Cutting a C₂₁H₁₅ anion with four hexagons into fragments: lower bounds in the Hubbard model

The neutral parent is C₂₁H₁₅, with the SMILES C=Cc1ccc(-c2cc3c4c(cccc4c2)C=C[CH]3)cc1. Its 21 carbons, numbered in that order, have one π orbital each, and the 24 bonds are 1–2–…–16, 17–18–19, 20–21, 3–21, 6–20, 7–16, 9–19, 10–15 and 11–17. The Hamiltonian is H = −t Σ hᵢⱼ + U Σ nᵢ↑nᵢ↓, where hᵢⱼ = Σσ (c†ᵢσ cⱼσ + h.c.) hops along a bond. Here t = 1 and U = 3, so energies are in units of t.

We bound E₀, the lowest energy of this finite lattice model with 22 π electrons, using interacting pieces of at most six atoms.

Bounds are rounded outwards (lower ones down, upper ones up, after a tiny safety margin that can shift even round values), unless marked “about”. Gaps and percentages come from the printed numbers.

From above, the best determinant found, with Sᶻ = 1, gives −11.738 and a matrix-product state of bond dimension 300 gives E₀ ≤ −14.328, with a hopping energy of −25.6. For a lower bound, put xᵢ = nᵢ − 1 and qᵢ = xᵢ²/2. Since Σxᵢ = 1, the on-site terms equal 3Σqᵢ + 1.5, and any multiple μ(Σxᵢ − 1) can be subtracted. If H is cut into pieces, E₀ is at least the sum of their lowest eigenvalues, each taken over all electron numbers N and spins S (Anderson's bound).

Start with the bonds. Each term is shared equally among those of the 24 pieces that contain it. Here μ = 2.4, which leaves a constant of 3.9. Like pieces share a row.

piece | how many | N, S | energy ≥
−h₁₂ + 3q₁ + 1.5q₂ − 2.4x₁ − 1.2x₂ | 1 | 3, 1/2 | −1.701
−h₂₃ + 1.5q₂ + q₃ − 1.2x₂ − 0.8x₃ | 13 | 2, 0 | −1.492
−h₄₅ + 1.5(q₄ + q₅) − 1.2(x₄ + x₅) | 6 | 3, 1/2 | −1.451
−h₆₇ + q₆ + q₇ − 0.8(x₆ + x₇) | 4 | 2, 0 | −1.562

So E₀ ≥ 3.9 − 1.701 − 13×1.492 − 6×1.451 − 4×1.562 = −32.151. The pieces' ground states disagree: ⟨q₄⟩ is 0.181 in {3, 4} but 0.250 in {4, 5} (the symmetry-averaged trial state has 0.145). Moving a little of a term to the piece where it contributes the higher energy raises the sum.

The next table tunes the shares, then adds a free-electron piece that spans the whole graph (its minimum is −Σ|one-electron levels|), and then lets overlapping pieces trade terms Sᵢ·Sⱼ, xᵢxⱼ and longer hops that cancel in the sum. Each entry has its own tuned μ. A piece that lies inside a larger one is dropped. A linking piece is a bond that those rings miss, with its neighbours if that makes at most six.

pieces | how many | atoms in each | equal | tuned | free piece | trades | gap/hopping energy | seconds
bonds | 24 | 2 | −31.75 | −31.48 | −22.13 | −22.13 | 30% | 3.6
stars (an atom and its neighbours) | 20 | 3–4 | −19.05 | −17.29 | −17.29 | −17.09 | 11% | 6.3
connected triples | 34 | 3 | −21.34 | −20.02 | −18.80 | −18.49 | 16% | 6.7
hexagons with linking pieces | 6 | 5–6 | −17.51 | −16.93 | −16.56 | −16.26 | 7.5% | 18
connected sets of four | 55 | 4 | −21.16 | −16.91 | −16.91 | −16.37 | 8.0% | 30
bonds with all their neighbours | 23 | 4–6 | −18.91 | −16.52 | −16.52 | −15.74 | 5.5% | 45

For the bonds with all their neighbours, the three steps remove 52%, 0% and 17% of the equal shares' gap. Without the free piece, the tuned bonds do worse than simply dropping U, which gives about −28.64.

Here is a whole certificate on the hexagons with linking pieces, with the shares from the column “free piece” rounded. Here μ = 0.8, which leaves a constant of 2.3. Copies are images under the symmetries of H. A piece's slack is its mean in the symmetry-averaged trial state less its bound.

piece | copies | N, S | energy ≥ | slack
−(h₁₂ + h₂₃) − 0.3(h₃₄ + h₃,₂₁) + 3(q₁ + q₂) + 1.9q₃ + 0.3(q₄ + q₂₁) − 0.8(x₁ + x₂) − 0.3x₃ − 0.1(x₄ + x₂₁) | 1 | 6, 0 | −1.994 | 0.215
−0.7(h₃₄ + h₃,₂₁) − (h₄₅ + h₂₀,₂₁) − 0.6(h₅₆ + h₆,₂₀) + 1.1q₃ + 2.7(q₄ + q₂₁) + 2.8(q₅ + q₂₀) + q₆ − 0.5(x₃ + x₆) − 0.7(x₄ + x₅ + x₂₀ + x₂₁) | 1 | 6, 0 | −3.569 | 0.235
−0.4(h₅₆ + h₆,₂₀) − 0.9h₆₇ − 0.5(h₇₈ + h₇,₁₆) + 0.2(q₅ + q₂₀) + 2q₆ + 2.4q₇ + 0.6(q₈ + q₁₆) − 0.1(x₅ + x₂₀) − 0.3x₆ − 0.4x₇ − 0.2(x₈ + x₁₆) | 1 | 8, 0 | −2.045 | 0.347
−0.4(h₇₈ + h₇,₁₆) − 0.6(h₈₉ + h₁₅,₁₆) − 0.3(h₉,₁₀ + h₁₀,₁₅) + 0.6q₇ + 2.4(q₈ + q₁₆) + 1.6(q₉ + q₁₅) + 1.2q₁₀ − 0.4(x₇ + x₉ + x₁₅) − 0.6(x₈ + x₁₆) − 0.2x₁₀ | 1 | 7, 1/2 | −1.780 | 0.523
−0.2h₉,₁₀ − 0.6h₉,₁₉ − 0.3h₁₀,₁₁ − 0.7h₁₁,₁₇ − (h₁₇,₁₈ + h₁₈,₁₉) + 1.4q₉ + 0.9q₁₀ + 1.5q₁₁ + 3(q₁₇ + q₁₈ + q₁₉) − 0.4(x₉ + x₁₁) − 0.3x₁₀ − 0.8(x₁₇ + x₁₈ + x₁₉) | 2 | 7, 1/2 | −2.659 | 0.309
−0.1(h₆₇ + h₇₈ + h₇,₁₆) − 0.4(h₈₉ + h₉,₁₉ + h₁₀,₁₁ + h₁₄,₁₅ + h₁₅,₁₆) − 0.5(h₉,₁₀ + h₁₀,₁₅) − 0.3(h₁₁,₁₂ + h₁₁,₁₇) | 1 | free | −4.317 | 0.456

So E₀ ≥ 2.3 − 1.994 − 3.569 − 2.045 − 1.780 − 2×2.659 − 4.317 = −16.723. The slacks of all copies add up to 2.394, which is this certificate's gap up to rounding, and 26% of that lies in the piece on {9, 10, 11, 17, 18, 19} and its image. The best entry in the table of all the cuts gives −15.74 ≤ E₀ ≤ −14.328.